Is there a gap in a qubit chain with the moves 001 ↔ 010 and 011 ↔ 101?

Each site of an infinite chain has the states |0⟩, |1⟩, and H = Σhᵢ, where hᵢ acts on 3 consecutive sites as P₁ + P₂ + P₃, with orthogonal projectors on
P₁: 2|001⟩ − 3|010⟩
P₂: |011⟩ − 2|101⟩
P₃: the span of |100⟩, |110⟩, |111⟩
Bound Δ, the infimum of the positive spectrum over all finite defects and domain walls between zero-energy states.

All bounds are rounded outwards (lower ones down, upper ones up). The percentage width comes from the printed bounds, as does the percentage after “at least”, which is rounded down.

The moves conserve the count N(1). Up to period 3, the repeating pattern on which no term acts is 0.

Upper bounds. H maps a finite defect in such patterns only to other shapes and positions of it, and any positive level among these is at least Δ (z is the Bloch phase per step, tried at ±1). A search of hundreds of defects for low levels gave this example:
- …000 1 000… only hops, in steps of 1. On it 13H = 26 − 6z − 6z⁻¹. At z = 1 this is 14/13.

On 4 sites, h₁+h₂ splits the strings on which it acts into connected classes:
0001 0010 0100: [[4,−6,0], [−6,13,−6], [0,−6,22]]/13, characteristic polynomial (x − 1)(169x² − 338x + 16), eigenvalues (13 − 3√17)/13, 1, (13 + 3√17)/13
0011 0101: [[33,−56], [−56,97]]/65, characteristic polynomial 65x² − 130x + 1, eigenvalues (65 − 8√65)/65, (65 + 8√65)/65
0110 1001 1010: [[78,0,−26], [0,85,−30], [−26,−30,97]]/65, characteristic polynomial (x − 2)(65x² − 130x + 61), eigenvalues (65 − 2√65)/65, (65 + 2√65)/65, 2
0111 1011 1101: [[6,−2,0], [−2,5,−2], [0,−2,9]]/5, eigenvalues 3/5, 7/5, 2
1000: 1
1100 (and 2 more with this spectrum): 2

On 5 sites, h₁+h₂+h₃ has these lowest classes:
00001 00010 00100 01000: [[4,−6,0,0], [−6,13,−6,0], [0,−6,26,−6], [0,0,−6,22]]/13, characteristic polynomial (x − 1)(169x³ − 676x² + 656x − 32), eigenvalues 0.0515, 1, 1.51, 2.44
00011 00101 00110 01001 01010: [[33,−56,0,0,0], [−56,117,0,−30,0], [0,0,98,0,−56], [0,−30,0,130,−30], [0,0,−56,−30,142]]/65, eigenvalues 0.0524, 0.853, 1.68, 2.44, …
00111 01011 01101 10011 10101: [[98,−56,0,0,0], [−56,110,−26,0,0], [0,−26,130,0,−26], [0,0,0,98,−56], [0,0,−26,−56,149]]/65, eigenvalues 0.667, 0.919, 1.86, 2.56, …
01100 10001 10010 10100: [[143,0,0,−26], [0,85,−30,0], [0,−30,130,−30], [−26,0,−30,162]]/65, characteristic polynomial 845x⁴ − 6760x³ + 19463x² − 23772x + 10288, eigenvalues 1.04, 1.78, 2.22, 2.96
01111 10111 11011 11101: [[11,−2,0,0], [−2,10,−2,0], [0,−2,10,−2], [0,0,−2,14]]/5, characteristic polynomial (x − 2)(x − 3)(25x² − 100x + 92), eigenvalues (10 − 2√2)/5, 2, (10 + 2√2)/5, 3
10000: 1

A short certificate, checked exactly, is M = 0.9{h₁,h₂} + 0.1{h₂,h₃} + 0.6{h₁,h₃} + 0.4{h₂,h₄} + {h₁,h₄} + ΣᵢΣ_P aᵢ(P) Pᵢ ≥ 0, where h = ΣP:
projector | a₁, a₂, a₃, a₄ | 1 − Σa
P₁ | −0.8, 0.7, 0.05, 0.01 | 1.04
P₂ | −1.4, −1.4, 2, 0.76 | 1.04
P₃ | 0.01, −0.25, 0.15, 0.05 | 1.04
The anticommutators have total weight 1 at each distance up to 3, as in H², and farther terms commute and have products ≥ 0. So the translates of M add up to at most H² − 1.04H, and Δ ≥ 1.04.

Lower bounds. Let εₘ be the least nonzero level of m consecutive terms with open ends. Terms more than 2 apart commute, so their products are ≥ 0, and ‖h‖ ≤ 1. Squaring the block and adding its translates, as Knabe did, then gives Δ ≥ (mεₘ − 2²)/(m − 2), which no length below makes positive. More flexibly, a semidefinite program makes Σᵢⱼhᵢhⱼ/(m − |i − j|) − γΣhᵢ/m + Y⊗1 − 1⊗Y ≥ 0 on the block, where Y acts on the excited states of m − 1 terms, within each class of strings that they connect. Over all translates Y cancels and only distant products are missing, so H² ≥ γH and Δ ≥ γ.
m | largest matrix | εₘ ≥ | in the class of | unknowns in Y | γ | seconds
3 | 5 | 0.0514 | 00001 | 25 | 1.07692 | 0.04
4 | 9 | 0.0516 | 000001 | – | not run | <0.01
5 | 14 | 0.0516 | 0000001 | – | not run | 0.01
6 | 28 | 0.0516 | 00000001 | – | not run | 0.02
7 | 48 | 0.0516 | 000000001 | – | not run | 0.03
8 | 90 | 0.0516 | 0000000001 | – | not run | 0.06
9 | 165 | 0.0516 | 00000000001 | – | not run | 0.1

What mattered at m = 3. Each version of that inequality is limited by a worst block state (uncertified), whose products at distance 0, 1, … add up to about the best γ, in units of its energy. With Y = 0 it has 47, 47, 6% of its energy on successive terms, whereas Y forces equal shares.
version | % of its energy in the leading parts of h | products by distance | γ
Y = 0 | P₁: 77, P₃: 23, the rest: <1 | 1.000, −1.157, −0.418 | none
full | P₃: 93, P₁: 7 | 1.000, 0.363, −0.286 | 1.07692

So 1.07692 ≤ Δ ≤ 14/13, a width of under 0.001% of the upper bound. The level ε₉ ≤ 0.0517, with ≈0, ≈0, ≈0, ≈0, ≈0, <1, 4, 55, 41% of its energy on successive terms, lies at least 95% below Δ: the ends put it inside the bulk gap.